The lowest ³Pᵉ level of charges −1, −1, +6/5 with masses 1, 1, ∞, by a spectral homotopy

Particles 1, 2 and 3 have charges −1, −1, +6/5 and masses 1, 1, ∞, and move in continuous space. The first two are identical, with spin ½. With ħ = 1,
H = p₁²/2 + p₂²/2 − 1.2/r₁ − 1.2/r₂ + 1/r₁₂,
where r₁ and r₂ are measured from particle 3.
The ³Pᵉ sector has L = 1, even parity and antisymmetry in the positions of 1 and 2. It has no s orbitals, so its continuum starts at E∞ = −0.18, the 2p energy of the pair (1, 3). Enclose its lowest level E₁, relative to the binding energy B₁ = E∞ − E₁, taking the bound on E₂ from a homotopy.

Bounds and the final ranges are rounded outwards (lower ends down, upper ends up), but Ritz values along the path to the nearest. Gaps, shortfalls and margins come from the printed numbers, unless stated otherwise.

The start. Dropping 1/r₁₂ leaves the hydrogenic H(0), whose lowest ³Pᵉ levels are at least −0.36000 (2p²), −0.26000 (2p3p), −0.22500 (2p4p), −0.20880 (2p5p), −0.20000 (2p6p), −0.19470 (2p7p), −0.19125 (2p8p), −0.18889 (2p9p) and −0.18720 (2p10p).

The homotopy. H(t) = H(0) + t × 1/r₁₂ increases with t, so a lower bound on a level holds for all later t. Each step picks a t at which level j is still under the known bound ρ on level j + 1, and bounds level j by Temple's inequality, Eⱼ ≥ ⟨H⟩ − σ²/(ρ − ⟨H⟩), for a function of 107 terms with variance σ². It starts from H(0)'s level 9 less a small allowance, and rounds each bound down:
t | known | ⟨H(t)⟩ | σ² | new
0.12 | E₉ ≥ −0.18721 | −0.187271 | 6.93e-10 | E₈ ≥ −0.18729
0.24 | E₈ ≥ −0.18729 | −0.187366 | 1.94e-9 | E₇ ≥ −0.1874
0.36 | E₇ ≥ −0.1874 | −0.187496 | 3.14e-9 | E₆ ≥ −0.18753
0.485 | E₆ ≥ −0.18753 | −0.187588 | 3.87e-9 | E₅ ≥ −0.18766
0.61 | E₅ ≥ −0.18766 | −0.187767 | 3.85e-9 | E₄ ≥ −0.18781
0.745 | E₄ ≥ −0.18781 | −0.187874 | 3.46e-9 | E₃ ≥ −0.18793
0.89 | E₃ ≥ −0.18793 | −0.188062 | 4.28e-9 | E₂ ≥ −0.1881
So the index falls from 9 to 2, and that level's Ritz value at t = 1 is −0.18382.

The lowest Ritz values along the path, in the homotopy's space of 107 terms:
t | E₁ | E₂ | E₃ | E₄ | E₅
0 | −0.36000 | −0.26000 | −0.22500 | −0.20880 | −0.20000
0.25 | −0.31322 | −0.23341 | −0.20958 | −0.19875 | −0.19294
0.5 | −0.27124 | −0.21168 | −0.19704 | −0.19065 | −0.18729
0.75 | −0.23401 | −0.19506 | −0.18772 | −0.18472 | −0.18319
1 | −0.20172 | −0.18382 | −0.18181 | −0.18106 | −0.18054

Temple and Lehmann. Take the bound on E₂ as ρ = −0.1881. No level lies between E₁ and ρ, so (H − E₁)(H + 0.1881) ≥ 0. Any ψ with ⟨H⟩ < −0.1881 and variance σ² then gives E₁ ≥ ⟨H⟩ − σ²/(−0.1881 − ⟨H⟩). Temple's bound uses the lowest Rayleigh–Ritz function, and Lehmann's the function that maximizes the right-hand side, among
ψ = AP(Ω) exp(−0.6r₁ − 0.39r₂) + AP(Ω − 2) exp(−r₁ − r₂) − (1 ↔ 2),
where wⱼ = xⱼ + iyⱼ, A = w₁z₂ − z₁w₂, and each P(n) is any polynomial of degree n in r₁, r₂, r₁₂ (absent for n < 0). For φ = A exp(−0.6r₁ − 0.39r₂), with θᵢ the angle at particle i,
Hφ/φ ≈ −0.25605 − 0.42/r₂ + 1/r₁₂,
[H, r₁₂]φ/φ ≈ −4/r₁₂ + 0.6 cos θ₁ + 0.39 cos θ₂,
so a factor 1 + 0.25r₁₂ cancels φ's pole at r₁₂ = 0. The table gives the Ritz upper bound, that function's variance, the two lower bounds, and the gap from Lehmann to Ritz.
Ω | terms | Ritz | σ² | Temple | Lehmann | gap/B₁ | seconds
0 | 1 | −0.1904 | 0.00336 | −1.7 | −1.7 | 70 | 0.01
1 | 4 | −0.20135 | 6.58e-5 | −0.2064 | −0.2050 | 0.17 | 0.02
2 | 11 | −0.20167 | 1.77e-5 | −0.2030 | −0.20212 | 0.021 | 0.04
3 | 23 | −0.201719 | 1.04e-6 | −0.201796 | −0.201755 | 0.0017 | 0.07
4 | 42 | −0.2017211 | 1.66e-7 | −0.201734 | −0.2017265 | 2.5e-4 | 0.1
5 | 69 | −0.20172133 | 2.51e-8 | −0.2017232 | −0.20172213 | 3.7e-5 | 0.3
6 | 106 | −0.201721351 | 1.37e-9 | −0.20172146 | −0.201721410 | 2.7e-6 | 0.7
At Ω = 2, by the unrounded values, Lehmann gives up about 7.5e-5 in ⟨H⟩ to cut σ² from 1.77e-5 to 6.92e-6. Interval arithmetic certifies −0.201721410 ≤ E₁ ≤ −0.201721351, and the upper bound gives the scale B₁ ≈ 0.02172.

A certificate of 8 terms:
ψ = (1 − 0.088r₂ + 0.19r₁₂ + 0.024r₂² − 0.023r₁r₂ − 0.019r₂r₁₂ + 0.017r₁r₁₂ + 0.00092r₂²r₁₂) A exp(−0.6r₁ − 0.39r₂) − (1 ↔ 2)
has ⟨H⟩ ≈ −0.201648 and σ² ≈ 1.287e-5. Subtracting 1.287e-5/0.013548 gives E₁ ≥ −0.20260, which is 0.040 B₁ short of the upper bound. Refitting without each term in turn, with unrounded coefficients, multiplies the shortfall by 11, 1.4, 11, 4.8, 5.3, 1.6, 3.2, 1.3.

Where the slack in E₁ is. By quadrature, each range of the larger distance holds these shares of the Ritz function's probability and variance:
max(r₁, r₂) | probability at Ω = 5 | σ² at Ω = 2 | σ² at Ω = 5
below 2 | < 0.1% | 15.6% | 14.0%
2 to 4 | 4.6% | 48.3% | 22.0%
4 to 10 | 67.2% | 22.4% | 47.2%
10 to 20 | 27.1% | 11.2% | 12.7%
above 20 | 1.1% | 2.5% | 4.1%

What the starting level buys:
start at t = 0 | steps in t | E₂ ≥ | margin over E₁'s upper bound, in B₁
E₂ ≥ −0.26 | none | −0.26 | too low
E₃ ≥ −0.225 | 0.335 | −0.22553 | too low
E₄ ≥ −0.2088 | 0.26, 0.53 | −0.20948 | too low
E₅ ≥ −0.2 | 0.215, 0.425, 0.655 | −0.20083 | 0.041
E₆ ≥ −0.1947 | 0.18, 0.36, 0.545, 0.745 | −0.19541 | 0.29
E₇ ≥ −0.19125 | 0.155, 0.31, 0.465, 0.63, 0.805 | −0.19214 | 0.44
E₈ ≥ −0.18889 | 0.135, 0.27, 0.405, 0.545, 0.69, 0.85 | −0.18992 | 0.54
E₉ ≥ −0.18721 | 0.12, 0.24, 0.36, 0.485, 0.61, 0.745, 0.89 | −0.1881 | 0.63
For comparison, Bazley's method, which replaces 1/r₁₂ by the inverse of the matrix of r₁₂ on 7 hydrogenic states, gives E₂ ≥ −0.18889, a margin of 0.59 B₁.

What follows. Far out, the outer particle feels −0.2/r, so B = 0.02/ν² defines an effective quantum number ν. The last 2 columns show how far each lower bound falls short of the best upper one, divided by that level's scale.
k | Bₖ | ν | H(0) | Lehmann
1 | 0.021721351 to 0.021721410 | 0.959 to 0.960 | 7.3 | 2.7e-6